Vibrational levels v = 0 to 7 of ³⁴S⁷⁹Br

The ²Π state of ³⁴S⁷⁹Br, not rotating and with electron spin ignored, is modelled in cm⁻¹ on the whole line by

H = −1.817 d²/dx² + V, V = 26780y² + 300y³ + 800y⁴ − 500y⁵, y = 1 − e⁻ˣ < 1.

Here x = 1.6(r − 2.148) for a bond length r in Å, and the reduced mass 23.747 u gives the kinetic coefficient K = 1.817. V was fitted to CCSD(T)/def2-TZVPP energies from 1.95 to 2.46 Å (rms error 0.8 cm⁻¹ about its unrounded minimum) and made to keep a single well outside that range; the rounded numbers define H.

Enclose the eigenvalues E₀ < … < E₇. Could a single Morse curve have these 8 levels? All claims are about this model, not about experiment.

Bounds, including derived ones and any figure marked "at least", are rounded outwards (lower ones down, upper ones up). Unless stated otherwise, widths and differences come from the printed numbers.

A lower bound on E₇ from a trial function needs one on E₈ first. The Morse curve M = 26900(y + 0.0004)² − 6 lies under V, since V − M ≈ 5.996 − 21.52y − 120y² + 300y³ + 800y⁴ − 500y⁵ is never negative for y ≤ 1 (Sturm's theorem). Its levels, 442.3411(v + ½) − 1.817(v + ½)² − 6, are lower bounds by the min–max principle: E₀ ≥ 214.7, E₁ ≥ 653.4, E₂ ≥ 1088.4, E₃ ≥ 1519.9, E₄ ≥ 1947.7, E₅ ≥ 2371.9, E₆ ≥ 2792.4, E₇ ≥ 3209.3 and E₈ ≥ 3622.6.

As trial functions take φ_v = exp(−(121.16 − v)x − 121.62e⁻ˣ) L_v^(242.32 − 2v)(243.24e⁻ˣ), with L a Laguerre polynomial. They are the eigenfunctions of a Morse curve close to 26876(y + 0.000329)², and their mean energies ε and variances σ² are rational. Kato's inequalities, ε − σ²/(β − ε) ≤ E_v ≤ ε + σ²/(ε − α) for E_(v−1) ≤ α < ε < β ≤ E_(v+1), pass each level's best bound so far to its neighbour. Going down, the first step is 3212.50060 − 6.1831/(3622.6 − 3212.50060) for E₇. Going up from E₀ ≤ 220.1822, the first step is 657.94383 + 2.432/437.76163 for E₁.

v | ε | σ² | lower | upper
0 | 220.18210 | 1.067 | 220.1796 | 220.1822
1 | 657.94383 | 2.432 | 657.9382 | 657.9494
2 | 1092.28585 | 2.828 | 1092.2792 | 1092.2924
3 | 1523.20234 | 2.624 | 1523.1962 | 1523.2085
4 | 1950.68762 | 2.284 | 1950.6822 | 1950.6930
5 | 2374.73607 | 2.348 | 2374.7304 | 2374.7417
6 | 2795.34220 | 3.425 | 2795.3339 | 2795.3504
7 | 3212.50060 | 6.1831 | 3212.4855 | 3212.5155

Lehmann's method uses all functions at once: if (H − λ)(H − 3622.6) is negative on a j-dimensional space, at least j levels lie between λ and 3622.6, and as at most 8 lie below that, E_(8−j) > λ. Take exp(−(114.16 + k)x − 121.62e⁻ˣ) for k = 0, …, N − 1, which span φ₀ to φ₇ at N = 8. With Ritz values from above, the widths for some of the levels, in parts per million of the fundamental (437.8 cm⁻¹), are as follows. The first row is the table above, and the others are taken before rounding. Only the first row's time includes optimizing the exponents.

functions | E₀ | E₁ | E₃ | E₅ | E₆ | E₇ | time
one each | 5.9 | 26 | 28 | 26 | 38 | 69 | 800 ms
N = 8 | <0.001 | <0.001 | 0.027 | 2.9 | 6.2 | 26 | 7 ms
N = 12 | <0.001 | <0.001 | <0.001 | <0.001 | <0.001 | 0.14 | 10 ms
N = 16 | <0.001 | <0.001 | <0.001 | <0.001 | <0.001 | <0.001 | 20 ms

For v = 3 and 4, ε is provably below E_v (by up to 0.00044), so the mean alone would have been a false upper bound. The best of these enclosures for ³⁴S⁷⁹Br, rounded outwards, are:

v | E_v | E_v − 2E_(v−1) + E_(v−2)
0 | [220.17989, 220.17990] | –
1 | [657.94288, 657.94289] | –
2 | [1092.28582, 1092.28583] | [−3.42007, −3.42003]
3 | [1523.20278, 1523.20279] | [−3.42600, −3.42596]
4 | [1950.68794, 1950.68795] | [−3.43182, −3.43178]
5 | [2374.73560, 2374.73561] | [−3.43752, −3.43748]
6 | [2795.34016, 2795.34017] | [−3.44312, −3.44308]
7 | [3212.49612, 3212.49613] | [−3.44862, −3.44858]

A Morse spectrum has equal second differences, so these levels are not one. Extrapolating it from the lowest three gives 21E₂ − 35E₁ + 15E₀ for v = 7. That lies in [3212.69942, 3212.70013], and is too high by at least 0.20 cm⁻¹.

Gaps and ratios use the printed bounds unless stated. Intermediate decimals and uncertified values are each rounded from full precision.